A one-dimensional cluster A₃B with contact forces

The real line holds three bosons A of mass 9 and one particle B of mass 2. H = Σpᵢ²/2mᵢ + Σgᵢⱼδ(xᵢ − xⱼ) over six pairs (ħ = 1), where g(AA) = −1 and g(AB) = −1. Is A₃B stable, and where is the bottom E of its spectrum?

Decimal bounds, including those on the margin of stability, are rounded outwards (lower ones down, upper ones up). Percentages come from the printed bounds.

A pair of reduced mass μ has the cusp exp(−κ|x|), with κ = −μg: κ(AA) = 1 × 9/2 = 9/2 and κ(AB) = 1 × 18/11 = 18/11. So A₂ is bound at −½ × 9/2 × 1 = −9/4 and AB is bound at −½ × 18/11 × 1 = −9/11.

Hall–Post: the internal kinetic energy is the sum of the pairs' relative ones with weights (mᵢ + mⱼ)/29, and each weight divides that pair's energy. That gives E ≥ −3 × (9/4)/(18/29) − 3 × (9/11)/(11/29) = −16791/968 ≥ −17.3461.

Barta: E is at least the least Hψ/ψ of any positive ψ. The product ψ of the six cusps cancels every δ, and decays in each gap at the rate a = Σκ of the pairs spanning it. With vᵢ = −∂ᵢ ln ψ/mᵢ, the two orderings up to reflection have
ordering | a | v | Hψ/ψ = −Σ½mv² | probability
AAAB | 117/11, 135/11, 54/11 | −13/11, −2/11, 9/11, 27/11 | −1521/242 − 18/121 − 729/242 − 729/121 = −1872/121 | 13/19
AABA | 117/11, 135/11, 117/11 | −13/11, −2/11, 9/11, 13/11 | −1521/242 − 18/121 − 81/121 − 1521/242 = −1620/121 | 6/19
The least value, in AAAB, proves E ≥ −1872/121 ≥ −15.4711. The probabilities go as 1/Πa, and averaging gives E ≤ −3096/209 ≤ −14.8133.

The v need not be a gradient. Squaring ∂ᵢ + mᵢvᵢ proves E ≥ −max Σ½mv² whenever the separation speeds of two neighbours, before and after their exchange, add up to at least −2g: 2 for AA and 2 for AB. The optimum rounds to this, with v reversed and negated in mirror images.
ordering | v | Σ½mv²
AAAB | −1.17, −0.17, 0.83, 2.33 | 14.81905
AABA | −1.22, −0.22, 0.78, 1.28 | 14.8968
In AAAB, for instance, AA has 2 × 1 = 2 and AB has 1.5 + 0.5 = 2 with AABA. Hence E ≥ −14.8968.

For an upper bound, let the rate in a gap depend freely on the two groups that it separates: a = 10.8 for A–A₂B, 4.7 for B–A₃ and 12.3 for A₂–AB.
ordering | probability | v | Σ½mv² | contacts Σga
AAAB | 0.6968 | −1.2, −1/6, 38/45, 2.35 | 15.34 | −10.8 − 12.3 − 4.7 = −27.8
AABA | 0.3032 | −1.2, −1/6, 0.75, 1.2 | 13.65 | −10.8 − 12.3 − 10.8 = −33.9
The unrounded entries give E ≤ −14.8254, and sums of 3, 8 and 24 such functions, with identical particles told apart and then symmetrized, give −14.8278, −14.8296 and −14.8301 (0.72 s).

Against E ≤ −14.8301, relative gaps are 17% for Hall–Post, 4.3% for Barta and 0.076% for the unrounded v, whose bound is −14.8414 (7 ms). Uncertified, the optimum's multipliers (and the trial state) give probability 0.711 (0.700) to AAAB and 0.289 (0.300) to AABA, while ⟨δ⟩ is 6.43 (6.45) for AA and 3.46 (3.44) for AB.

The same bound on the fragments gives thresholds of −9 for B + A₃, at least −5.0170 for A + A₂B and −135/44 for A₂ + AB. So A₃B is stable, by at least 5.8301 and at most 5.8414, against B + A₃.